Weighted Anderson clusters for the spin-(½, 3/2) Heisenberg two-leg ladder

Each cell n ∈ ℤ has spins aₙ and bₙ of lengths ½ and 3/2 (ħ = 1), and

H = Σₙ [aₙ·aₙ₊₁ + bₙ·bₙ₊₁ + 0.5 aₙ·bₙ].

Bound the ground-state energy per cell, e, by sharing each coupling among its copies in a finite cluster, equally and then optimally.

Gaps and percentage ranges come from the printed, rounded bounds, and the ranges are rounded outwards (lower ends down, upper ends up).

If the translates of K add up to H, then e is at least K's lowest level. All bounds are verified and rounded outwards. On the consecutive sites a₁, b₁, a₂, b₂ (written a₁…b₂), equal shares give

K = a₁·a₂ + b₁·b₂ + (1/4) (a₁·b₁ + a₂·b₂).

For total spin 0, with a₁ + b₁ of length 1 or 2, the matrix is [[−31/8, −√15/4], [−√15/4, −27/8]]. The sectors of K begin at −4.625 for total spin 0 (2 multiplets), −3.802 for 1 (4), −2.455 for 2 (4), −0.276 for 3 (3) and 2.875 for 4 (1). So e ≥ −4.625.

On a₁…b₃, equal shares give

K = (1/2) (a₁·a₂ + a₂·a₃ + b₁·b₂ + b₂·b₃) + (1/6) (a₁·b₁ + a₂·b₂ + a₃·b₃).

The lowest sectors of K begin at −3.023 for total spin 0 (8 multiplets), −3.836 for 1 (21), −3.471 for 2 (25) and −2.687 for 3 (20). So e ≥ −3.836.

The lowest multiplet has ⟨a₁·b₁⟩ = −0.90, ⟨a₂·b₂⟩ = −0.60 and ⟨a₃·b₃⟩ = −0.90. To first order, moving part of a positive coupling to a copy with a higher mean raises the level. Optimizing and rounding gives

K = 0.5 a₁·a₂ + 0.5 a₂·a₃ + 0.5 b₁·b₂ + 0.5 b₂·b₃ + 0.5 a₂·b₂.

The lowest sectors of K begin at −3.026 for total spin 0, −3.769 for 1, −3.636 for 2 and −3.186 for 3. So e ≥ −3.769. This cluster's −3.763 in the table below uses the shares before rounding.

Matrix-product states of bond dimension χ give e ≤ −3.336 (χ = 2), −3.461 (χ = 4), −3.527 (χ = 8), −3.544 (χ = 16), −3.549 (χ = 32) and −3.550 (χ = 48). For 7 of the 12 clusters tried, picked by their results, the table has the lower bound with equal shares, that level's total spin, and the bound with optimized shares. A gap is the distance to −3.550 as a fraction of |e| ≈ 3.550.

cluster | spins | states | equal shares | total spin | gap | optimized | gap | time
a₁…b₂ | 4 | 64 | −4.625 | 0 | 30% | −4.625 | 30% | 0.01 s
b₁…b₃ | 5 | 256 | −3.908 | 3/2 | 10% | −3.902 | 9.9% | 0.03 s
a₁…b₃ | 6 | 512 | −3.836 | 1 | 8.1% | −3.763 | 6.0% | 0.04 s
b₁…b₄ | 7 | 2048 | −3.816 | ½ | 7.5% | −3.737 | 5.3% | 0.2 s
a₁…b₄ | 8 | 4096 | −3.832 | 0 | 7.9% | −3.725 | 4.9% | 0.3 s
a₁…a₅ | 9 | 8192 | −3.784 | ½ | 6.6% | −3.708 | 4.5% | 0.5 s
b₁…b₅ | 9 | 16384 | −3.705 | 3/2 | 4.4% | −3.644 | 2.6% | 2 s

So −3.644 ≤ e ≤ −3.550. The lower bound comes from the row b₁…b₅, whose shares are listed below. The cluster a₁…a₅, which cuts a₀·a₁, b₀·b₁ on the left and a₅·a₆, b₄·b₅, a₅·b₅ on the right, leaves an optimized gap of 0.158, which is 1.7 times the 0.094 of b₁…b₅, which cuts a₁·a₂, b₀·b₁, a₁·b₁ on the left and a₅·a₆, b₅·b₆ on the right. On b₁…b₄ optimizing gains 0.079. With the rest kept equal, reweighting aₙ·aₙ₊₁ and bₙ·bₙ₊₁ alone recovers 52% of the unrounded gain; aₙ·bₙ alone, 34% (separate gains need not add up).

On b₁…b₅, the rounded shares below, listed from left to right, prove e ≥ −3.644. At the optimum, some state of the lowest level gives all copies of a term one mean. The means are uncertified.

term | copies' means at equal shares | new shares | common mean at the optimum | trial state
aₙ·aₙ₊₁ | −0.49, −0.35, −0.48 | 0.32, 0.49, 0.19 | −0.415 | −0.388
bₙ·bₙ₊₁ | −3.08, −2.69, −2.71, −3.06 | 0.15, 0.33, 0.35, 0.17 | −2.842 | −2.768
aₙ·bₙ | −0.72, −0.72, −0.70, −0.90 | 0.08, 0.25, 0.19, −0.02 | −0.772 | −0.791

The classical energy is −2.875, so fluctuations deepen it by 23.4 to 26.8%. Linear spin-wave theory gives −3.5092, above [−3.644, −3.550].

With coupling J on aₙ·bₙ, the cluster a₁…b₃ has these rounded best shares. The upper bounds use χ ≤ 16.

J | equal-share bound | shares of aₙ·aₙ₊₁ | bₙ·bₙ₊₁ | aₙ·bₙ | e ≥ | e ≤
0.25 | −3.651 | 0.5, 0.5 | 0.5, 0.5 | −0.05, 0.35, −0.05 | −3.583 | −3.366
0.75 | −4.049 | 0.5, 0.5 | 0.5, 0.5 | 0, 0.75, 0 | −3.981 | −3.757
1 | −4.282 | 0.5, 0.5 | 0.5, 0.5 | 0, 1, 0 | −4.222 | −3.994
1.5 | −4.790 | 0.5, 0.5 | 0.5, 0.5 | 0.25, 1, 0.25 | −4.736 | −4.513